The hyperfine ground state of a copper complex with 16 nuclei

A spin 1/2, S₁, has H = Σ A S₁·I (model values, MHz) with 1 × ⁶³Cu (I = 3/2, A = 40), 1 × ¹⁴N (I = 1, A = 30), 2 × ¹⁴N (I = 1, A = 10), 8 × ¹⁴N (I = 1, A = 8) and 4 × ³⁵Cl (I = 3/2, A = −4). Bound the lowest energy E₀.

Bounds are rounded outwards (lower ones down, upper ones up), term by term in the sums for δ. Errors come from the printed bounds.

E₀ is at least the sum of the minima of H's parts, and for spins a ≤ b a dot product lies between −a(b+1) and ab. Nucleus by nucleus, E₀ ≥ −40×(1/2)×(3/2 + 1) − 30×(1/2)×(1 + 1) − 2×10×(1/2)×(1 + 1) − 8×8×(1/2)×(1 + 1) − 4×4×(1/2)×(3/2) = −176.

Call the groups' total spins S₂ to S₆. A star of bonds has no sign problem, so by Perron–Frobenius the ground state has each at its largest size, K = 3/2 for S₂, 1 for S₃, 2×1 = 2 for S₄, 8×1 = 8 for S₅ and 4×3/2 = 6 for S₆. Lieb–Mattis gives its total spin, S = |3/2 + 1 + 2 + 8 − 6 − 1/2| = 6. The collinear state gives E₀ ≤ −(1/2)×(40×3/2 + 30×1 + 10×2 + 8×8 + 4×6) = −99, and group by group E₀ ≥ −40×(1/2)×(3/2 + 1) − 30×(1/2)×(1 + 1) − 10×(1/2)×(2 + 1) − 8×(1/2)×(8 + 1) − 4×(1/2)×6 = −143.

Slice the couplings into nested layers, each with one coupling to a sum of spins S(…):
  10 S₁·S₂ ≥ −10×(1/2)×(3/2 + 1) = −12.5
  20 S₁·S(2,3) ≥ −20×(1/2)×(5/2 + 1) = −35
  2 S₁·S(2,3,4) ≥ −2×(1/2)×(9/2 + 1) = −5.5
  8 S₁·S(2,3,4,5) ≥ −8×(1/2)×(25/2 + 1) = −54
  −4 S₁·S₆ ≥ −4×(1/2)×6 = −12
So E₀ ≥ −119.

The negative couplings give at least −12, and the positive ones can be treated better. For spin 1/2 and A > 0 the ground state has every group up and the central spin down, mixed with single flip-flops. Its energy is −ΣAK/2 − δ, where the secular equation reads δ = Σ A²K/(2ΣAK + 2δ − A). Here 2ΣAK = 348 and A²K = 40²×3/2 = 2400, 30²×1 = 900, 10²×2 = 200, 8²×8 = 512. The right side falls with δ, so upper and lower bounds alternate, starting from half the largest A:
  δ ≤ 20 gives δ ≥ 2400/348 + 900/358 + 200/378 + 512/380 ≥ 6.89 + 2.51 + 0.52 + 1.34 = 11.26
  δ ≥ 11.26 gives δ ≤ 2400/330.52 + 900/340.52 + 200/360.52 + 512/362.52 ≤ 7.27 + 2.65 + 0.56 + 1.42 = 11.9
  δ ≤ 11.9 gives δ ≥ 2400/331.8 + 900/341.8 + 200/361.8 + 512/363.8 ≥ 7.233 + 2.633 + 0.552 + 1.407 = 11.825
  δ ≥ 11.825 gives δ ≤ 2400/331.65 + 900/341.65 + 200/361.65 + 512/363.65 ≤ 7.237 + 2.635 + 0.554 + 1.408 = 11.834
So E₀ ≥ −12 − (348/4 + 11.834) = −110.834.

From above, couple spins of sizes a and b to c (a ⊗ b → c), step by step. In a coupled state Sᵢ acts as gᵢS(X) (projection theorem), with g = 1 at first. Joining X to Y adds the energy G times the product S(X)·S(Y), where G = Σ A gᵢgⱼ over the bonds between them:
  Align S(1,6) to 13/2: g = 1/13 for spin 1/2 and 12/13 for spin 6, inner bonds −4×3 = −12.
  Align S(2,3) to 5/2: g = 2/5 for spin 1 and 3/5 for spin 3/2.
  Align S(4,5) to 10: g = 1/5 for spin 2 and 4/5 for spin 8.
  S(1,6) with S(2,3), 13/2 ⊗ 5/2 → 4: product (20 − 48.75 − 8.75)/2 = −18.75, G = 40×(1/13)×(3/5) + 30×(1/13)×(2/5) = 36/13, energy −675/13; g scales by (48.75 − 18.75)/20 = 3/2 and −1/2.
  S(1,2,3,6) with S(4,5), 4 ⊗ 10 → 6: product (42 − 20 − 110)/2 = −44, G = 10×(3/26)×(1/5) + 8×(3/26)×(4/5) = 63/65, energy −2772/65.
So E₀ ≤ −12 − 675/13 − 2772/65 = −6927/65, with S = 6.

Diagonalizing 1079 states certifies −110.26 ≤ E₀ ≤ −110.25 MHz. Measured from the upper end, and relative to the 11.25 that it gains below the collinear state, the errors are 584% for nuclei, 291% for groups, 78% for layers, 5.2% for δ and 33% for the coupled state. At total Sᶻ = 6, ⟨Sᶻ⟩ ≈ −0.406 for S₁, 1.333 for S₂, 0.900 for S₃, 1.853 for S₄, 7.457 for S₅ and −5.137 for S₆.